The ground-state spin of Mn₁₁ as a ring of 11

All 11 sites are Mn³⁺ (s = 2). H = Σ J Sᵢ·Sⱼ over 11 bonds (model values, cm⁻¹):
J = 10 on 1–2, 1–11, 2–3, 3–4, 4–5, 5–6, 6–7, 7–8, 8–9, 9–10, 10–11
Without diagonalizing, which total spin from 0 to 22 has the least energy E(S)? M is the total Sᶻ.

Bounds are rounded outwards (lower ones down, upper ones up) unless marked “about”. Differences and the percentage come from the printed bounds.

Lieb–Mattis fails on the loop 1–2–3–4–5–6–7–8–9–10–11–1, with its 11 antiferromagnetic bonds. A best collinear state turns 2, 4, 6, 8, 10 down and frustrates 1–11, for an energy −440 + 2×40 = −360 and |M| = 2.

S(A) sums the spins on the sites A, and a ⊗ b → c gives the sizes of two spins and of their sum. In a coupled state Sᵢ acts as gᵢS(A) (projection theorem), with g = 1 at first. Joining A to B adds the energy K times the product S(A)·S(B), where K = Σ J gᵢgⱼ over the bonds between them:
  Align S(3,5) to 4: g = 1/2.
  Align S(6,8) to 4: g = 1/2.
  Align S(9,11) to 4: g = 1/2.
  S(9,11) with S₁₀, 4 ⊗ 2 → 2: product (6 − 20 − 6)/2 = −10, K = 2×10×(1/2) = 10, energy −100; g scales by (20 − 10)/6 = 5/3 and −2/3.
  S₂ with S(9,10,11), 2 ⊗ 2 → 4: product (20 − 6 − 6)/2 = 4, K = 0, energy 0; g scales by 1/2 and 1/2.
  S(3,5) with S₄, 4 ⊗ 2 → 2: product (6 − 20 − 6)/2 = −10, K = 2×10×(1/2) = 10, energy −100; g scales by (20 − 10)/6 = 5/3 and −2/3.
  S₁ with S(2,9,10,11), 2 ⊗ 4 → 2: product (6 − 6 − 20)/2 = −10, K = 10×(1/2) + 10×(5/12) = 55/6, energy −275/3; g scales by (6 − 10)/6 = −2/3 and 5/3.
  S(1,2,9,10,11) with S(3,4,5), 2 ⊗ 2 → 2: product (6 − 6 − 6)/2 = −3, K = 10×(5/6)×(5/6) = 125/18, energy −125/6; g scales by 1/2 and 1/2.
  S(1…5,9,10,11) with S(6,8), 2 ⊗ 4 → 2: product (6 − 6 − 20)/2 = −10, K = 10×(5/12)×(1/2) + 10×(25/72)×(1/2) = 275/72, energy −1375/36; g scales by (6 − 10)/6 = −2/3 and 5/3.
  S(1…6,8,9,10,11) with S₇, 2 ⊗ 2 → 0: product (0 − 6 − 6)/2 = −6, K = 2×10×(5/6) = 50/3, energy −100.
So min E ≤ −3×100 − 275/3 − 125/6 − 1375/36 = −16225/36, with S = 0. A matrix-product state certifies E(0) ≤ −515. Any sector with a lower bound above that is out.

Split H − 40M into solvable pieces, whose minima add up to a lower bound. M′ is a piece's own M:
  10 S₁·S₂ − 20M′ is least at 2 ⊗ 2 → 1: 10×(−5) − 20×1 = −70; likewise S₁·S₁₁, S₂·S₃, S₃·S₄, S₄·S₅, S₅·S₆, S₆·S₇, S₇·S₈, S₈·S₉, S₉·S₁₀ and S₁₀·S₁₁
The pieces' fields total 2×20 = 40 on every site. The sum is −11×70 = −770, so at M = S, E(S) ≥ −770 + 40S. That reaches −515 at S ≈ 6.38, and excludes S ≥ 7.

A moment bound minimizes ⟨H⟩ requiring only ⟨O†O⟩ ≥ 0 for spin polynomials O of a given degree (at degree 3, scalars and vectors on connected sites), and that S² acts as S(S+1) in the moments used. Optimality adds two facts about a sector's lowest state: ⟨[H, Sᵢ·Sⱼ×Sₖ]⟩ = 0, and ⟨[O, [H, O]]⟩ ≥ 0 for O = Σ c Sᵢ·Sⱼ. Certified bounds on E(S) (costs are for S = 0), with a dash where one wasn't run:
S | multiplets | degree 1 (5 moments, <0.1 s) ≥ | degree 2 (95, 0.1 s) ≥ | + optimality (95, 0.2 s) ≥ | + degree 3 (175, 0.3 s) ≥ | trial ≤
0 | 86,725 | −633.27 | −518.59 | −518.14 | −516.11 | −515.00
1 | 249,700 | −629.71 | −515.41 | −514.61 | −512.56 | −508.69
2 | 383,251 | −622.58 | −508.53 | – | – | –
3 | 473,935 | −611.89 | −497.69 | – | – | –
4 | 515,955 | −597.64 | −482.77 | – | – | –
5 | 511,445 | −579.83 | −463.74 | – | – | –
6 | 469,040 | −558.45 | −440.66 | – | – | –
The spins not listed are already excluded.

Degree 1 removes none; degree 2 removes S = 2 to 6; optimality removes S = 1. E(0) is enclosed to 1.11 cm⁻¹ (0.22% of 515). So the ground state has S = 0, and not the collinear 2. The lowest level of another spin lies between −512.56 + 515 = 2.44 and −508.69 + 516.11 = 7.42 cm⁻¹ higher. In H − hM, no higher spin crosses before h = 2.44 cm⁻¹, about 2.6 T at g = 2 (0.9337 cm⁻¹ per tesla).

Uncertified, symmetrized ⟨Sᵢ·Sⱼ⟩ at S = 0 in the last relaxation (trial state in brackets), for one bond of each symmetry class: −4.69 (−4.68) on 1–2.